Lower bounds from spin-reflection positivity for a complete bipartite graph of 2 and 7 sites in the attractive Hubbard model

The nine sites have one orbital each, and the 14 bonds are 2–3, 1–3, 1–4, 1–5, 1–6, 1–7, 1–8, 1–9, 2–4, 2–5, 2–6, 2–7, 2–8 and 2–9. The Hamiltonian is H = −t Σ hᵢⱼ + U Σ nᵢ↑nᵢ↓, where hᵢⱼ = Σσ (c†ᵢσ cⱼσ + h.c.) hops along a bond. Here t = 1 and U = −4, so energies are in units of t.

E(N) is the lowest energy of this finite lattice model with N electrons. We certify E(4) and its even neighbours.

Bounds are rounded outwards (lower ones down, upper ones up), unless marked ≈. Differences and percentages come from the printed numbers.

Every multiplet of 4 electrons has a state with two of each spin. Its amplitudes form a 36×36 matrix W, indexed by the up and down occupations a and b. H acts as L(W) = TW + WT + D∘W, where T is the one-body operator for two spinless fermions, ∘ multiplies entries and D(a, b) = −4a·b. So D is minus a Gram matrix.

Replacing a Hermitian W by |W| can't raise that term and changes no other, so some lowest state has W₀ ⪰ 0 (Lieb). If W ≻ 0 and L(W) ⪰ eW, then E(4) tr(W₀W) = tr(W₀L(W)) ≥ e tr(W₀W). This matrix form of Barta's bound needs only 36×36 factorizations for 1,296 amplitudes. The one-electron levels are ±3.742 and 0 (seven times). W = 1 has L(W) = 2T − 8, so the lowest two give e ≈ 2×(−3.742) − 8 = −15.484. The best determinant found gives −12.69008 and a converged Lanczos vector −12.83733. Errors below are measured from the latter, as shares of the correlation energy between the two, 0.14725.

The matrix exp(−βT) is a number-projected BCS state, and multiplying its entries by exp(−gD), a Gutzwiller factor, keeps it positive. With tr W² = 1 and δ = 10⁻⁷ added to the diagonal, the largest e and the Rayleigh quotient bracket E(4) (a dash is below −100):

β | g = 0 | g = 0.05 | g = 0.1 | g = 0.2 | g = 0.3
0.3 | [−14.4, −12.10] | [−13.49, −11.7] | [−13.72, −11.4] | [−14.3, −10.5] | [−14.7, −9.8]
0.5 | [−44, −12.53] | [−15.0, −12.54] | [−13.32, −12.36] | [−14.1, −11.6] | [−14.6, −10.7]
0.7 | [–, −12.42] | [−19.1, −12.62] | [−13.15, −12.61] | [−14.1, −12.10] | [−14.7, −11.2]
1.5 | [–, −12.14] | [−25, −12.47] | [−15.6, −12.63] | [−14.1, −12.41] | [−14.8, −11.6]
3 | [–, −12.12] | [−27, −12.46] | [−16.2, −12.62] | [−14.1, −12.42] | [−14.8, −11.6]
10 | [–, −12.12] | [−27, −12.46] | [−16.2, −12.62] | [−14.1, −12.42] | [−14.8, −11.6]

The best lower bound here, at β = 0.7 and g = 0.1, errs by 212%, and the best upper bound, at β = 1.5 and g = 0.1, by 141%. The latter state's own lower bound is worse than that of W = 1. Lanczos vectors grown from W = 1 needn't be positive, so δ is tuned for their lower bounds.

steps | least eigenvalue of W | δ | E(4) ≥ | error | E(4) ≤ | error
4 | 0.02 | 0.03 | −13.27 | 294% | −12.652 | 126%

After 8 Lanczos steps, W's eigenvalues begin 0.915, 0.149, 0.149, 0.149 and 0.149. With δ = 10⁻⁷ it proves −12.83735 ≤ E(4) ≤ −12.83733, in <0.01 s. Other sectors go the same way.

N | size of W | free electrons | E(N) ≥ | E(N) ≤ | E(N) − E(N − 2)
2 | 9 | −7.484 | −8.4879 | −8.4878 | –
4 | 36 | −7.484 | −12.8374 | −12.8373 | [−4.3496, −4.3494]
6 | 84 | −7.484 | −16.8374 | −16.8373 | [−4.0001, −3.9999]
8 | 126 | −7.484 | −20.8374 | −20.8373 | [−4.0001, −3.9999]

So at N = 4 the next pair costs 0.3493 to 0.3497 more than the last, against 0.000 for free electrons.